Weighted clusters for the spin-1/2 ring-exchange model on a six-coordinated trigonal net, J = (0.6, 1), K = 0.1

Spins 1/2 sit on an infinite six-coordinated trigonal net. Its 3D cell has three sites (A1 to A3), and A2(−1,0,−1) is A2 shifted by (−1,0,−1) cells. Each cell's nine bonds form two symmetry classes:
class 1, J₁ = 0.6: A1–A2, A1–A2(−1,0,−1), A1–A3(1,0,−1), A1–A3(0,1,−1), A2–A3(0,−1,0), A2–A3(0,0,1) (making separate nets)
class 2, J₂ = 1: A1–A2(0,1,−1), A1–A3, A2–A3(1,0,0) (making chains)
H = Σ J Sᵢ·Sⱼ + K Σ R counts each bond once, with K = 0.1 and ħ = 1. Each cell has a term R on the rings A1–A2(−1,0,−1)–A3(0,0,−1)–A2(0,1,−1), A1–A2(0,1,−1)–A1(0,1,−1)–A3(0,1,−1) and A1–A3–A2(0,0,−1)–A3(1,0,−1). It is the cyclic permutation of the four spins plus its inverse. Bound the ground-state energy per site, e.

Bounds are rounded outwards (lower ones down, upper ones up). Unless stated otherwise, gaps and percentages come from the printed numbers.

Let c₁, c₂ be the means of ⟨S·S⟩ over each class and r that of ⟨R⟩ over the rings. Then e = 1.2 c₁ + c₂ + 0.1 r. One bond has S·S = −3/4, 1/4 at total spin 0, 1, with levels −0.45, 0.15 in class 1; −0.75, 0.25 in class 2. R lies between −2 and 2. Term by term, e ≥ −2 × 0.45 − 0.75 − 0.2 = −1.8500.

Any state bounds e from above. These repeat a unit along the given cell vectors, perhaps with commuting or disjoint gates on top, so that interval arithmetic can evaluate them on the infinite lattice.
optimized unit | repeated by | e ≤
six unentangled spins | (1,1,0) (1,0,−1) (0,1,−1) | −0.55 + 10⁻⁶
one 12-site cluster | (1,1,−2) (1,0,1) (0,1,1) | −0.6144
one 12-site cluster joined by three 4-site gates | (1,1,−2) (1,0,1) (0,1,1) | −0.6425

For Anderson's cluster bound, spread one cell's total couplings, 3.6 for c₁, 3 for c₂ and 0.3 for r, over the matching terms in a cluster, to make an operator W. Averaged over its symmetry copies, ⟨W⟩ = 3e in the ground state, so e ≥ λ/3 for its lowest eigenvalue λ. The weights can be tuned, and other terms added with weights that cancel over equivalent places, since neither changes that average. These are five of 46 clusters tried with tuned weights, each the best trade-off of bound and simplicity in its size range, except V, picked as a weaker contrast:
I, a class-1 bond with four of its ten neighbours: A1, A2, A3, A1(0,−1,1), A3(1,0,0), A3(0,−1,0)
II, a class-1 bond with six of its ten neighbours: A1, A2, A3, A1(0,−1,1), A3(1,0,0), A2(0,1,−1), A3(0,−1,0), A3(0,0,1)
III, A1 with its six neighbours and four further sites: A1, A3, A2(0,1,−1), A2(−1,0,−1), A3(1,0,−1), A2, A3(0,1,−1), A2(0,0,−1), A3(0,0,−1), A1(0,1,−1), A1(0,−1,1)
IV, A1 with its six neighbours and six further sites: A1, A3, A2(0,1,−1), A2(−1,0,−1), A3(1,0,−1), A2, A3(0,1,−1), A2(0,0,−1), A3(0,0,−1), A1(0,1,−1), A1(0,−1,1), A2(−1,0,0), A3(1,1,−1)
V, a square with eight of its 16 neighbours and one further site: A1, A2, A1(0,−1,1), A3, A2(−1,0,0), A3(1,0,0), A1(0,0,1), A2(0,1,0), A3(0,0,1), A2(0,0,−1), A3(0,−1,0), A2(−1,−1,0), A3(1,0,−1)

The table has certified lower bounds on e, with the number of free weights in brackets. The gap is from a row's best bound to the best trial state's energy, relative to 0.6675, that state's depth below the infinite-temperature energy 0.025.
cluster | sites | bonds by class | equal weights | tuned weights | added pair terms | added four-site terms | gap | seconds
I | 6 | 3+3 | −0.8672 | −0.8209 (4) | −0.8157 (5) | none free | 26% | 0.1
II | 8 | 4+4 | −0.8920 | −0.7874 (6) | −0.7778 (13) | −0.7753 (22) | 20% | 0.3
III | 11 | 8+6 | −0.8286 | −0.7367 (6) | −0.7347 (11) | −0.7340 (35) | 14% | 1
IV | 13 | 8+8 | −0.8307 | −0.7330 (7) | −0.7279 (19) | not run | 13% | 2
V | 13 | 10+8 | −0.7789 | −0.7437 (9) | −0.7326 (23) | not run | 13% | 3
On IV, tuned weights close 52% of the gap from −0.8307 and added pair terms 2.7%.

Number the sites of IV from 1 to 13. Each row's terms share its weight evenly.
for | terms | equal weight | mean in a ground state of that W | tuned weight
c₁ | 1–4, 1–5 | 0.9 | −0.316 | 1.58
c₁ | 1–6, 1–7 | 0.9 | −0.316 | 1.58
c₁ | 2–8, 3–9 | 0.9 | −0.307 | 0.22
c₁ | 2–11, 3–10 | 0.9 | −0.307 | 0.22
c₂ | 1–2, 1–3 | 0.75 | −0.149 | 2.33
c₂ | 2–12, 3–13 | 0.75 | −0.552 | 0.18
c₂ | 4–9, 5–8 | 0.75 | −0.521 | 0.24
c₂ | 6–11, 7–10 | 0.75 | −0.521 | 0.25
r | 1–2–8–5, 1–4–9–3 | 0.15 | −0.211 | 0.15
r | 1–3–10–7, 11–6–1–2 | 0.15 | −0.211 | 0.15
Equal weights let c₂ be −0.552 on 2–12 but −0.149 on the equivalent 1–2. Tuning gives these two terms the weights 0.090 and 1.2, and both means become −0.360 in a mixture of the tuned W's lowest states. For total Sᶻ = 1/2, 3/2, 5/2, 7/2, 9/2, W's lowest levels are −2.1990, −2.1647, −2.1075, −2.0234, −1.9001, and no other sector goes below the least of them. With these rounded weights, interval Cholesky factorization proves W ≥ −2.1990, so e ≥ −0.7330.

That optimum still tells apart operators that the lattice makes equivalent. Added terms equalize the sets (a), (b) and (c) in turn, each the best of up to four tried, using four of the twelve further free weights.
set | added terms | mean just before its turn | weight
(a) | S·S on 1–12, 1–13 | 0.223 | −0.44
(a) | S·S on 2–3 | 0.236 | 0.44
(b) | S·S on 1–8, 1–9 | 0.230 | −0.77
(b) | S·S on 2–6, 3–7 | 0.244 | 0.592
(b) | S·S on 8–9 | 0.243 | 0.178
(c) | S·S on 1–10, 1–11 | 0.228 | −0.531
(c) | S·S on 2–5, 3–4 | 0.243 | 0.531
The ten earlier weights are now 1.58, 1.605, 0.195, 0.22, 2.494, 0.035, 0.22, 0.251, 0.143, 0.157. With this rounding, W ≥ −2.1862, so e ≥ −0.7288, a gain of 0.0042. With unrounded weights, the three steps bring 20%, 51% and 29% of the gain. The table's −0.7279 comes from a separate certificate, with all 19 free weights tuned to seven decimals.

The best lower bound is the table's entry for IV with added pair terms, whose certificate isn't printed. So −0.7279 ≤ e ≤ −0.6425, which is 0.0925 to 0.1779 below the unentangled state's −0.55. Diagonalizing 12 sites with periods (1,1,−1) (1,−1,1) (1,−1,−1) gives an uncertified −0.4641, which the upper bound rules out for the infinite lattice.
uncertified mean | optimum of cluster IV | best trial state | difference × coefficient in e
c₁ | −0.3054 | −0.2506 | 0.0658
c₂ | −0.3589 | −0.3454 | 0.0135
r | −0.0245 | 0.0365 | 0.0061
The last column adds up to 0.0854, which is cluster IV's gap.

Retuning cluster IV, without added terms, at other values of K gives these bounds, beside its uncertified means:
K | e ≥ | c₁ | c₂ | r
−0.5 | −1.0641 | −0.17 | −0.30 | 1.11
−0.3 | −0.8795 | −0.25 | −0.36 | 0.73
−0.1 | −0.7710 | −0.29 | −0.38 | 0.37
0.3 | −0.8151 | −0.25 | −0.28 | −0.77
0.5 | −1.0229 | −0.15 | −0.20 | −1.29
0.9 | −1.5728 | −0.12 | −0.16 | −1.41
Used as a trial state at another K, the original ground state has energy e + (r)(K − 0.1), which can't be below that row's bound. Since e ≤ −0.6425, K = 0.3 gives r ≥ (−0.8151 + 0.6425)/0.2 ≥ −0.863 and K = −0.3 gives r ≤ (−0.8795 + 0.6425)/(−0.4) ≤ 0.593.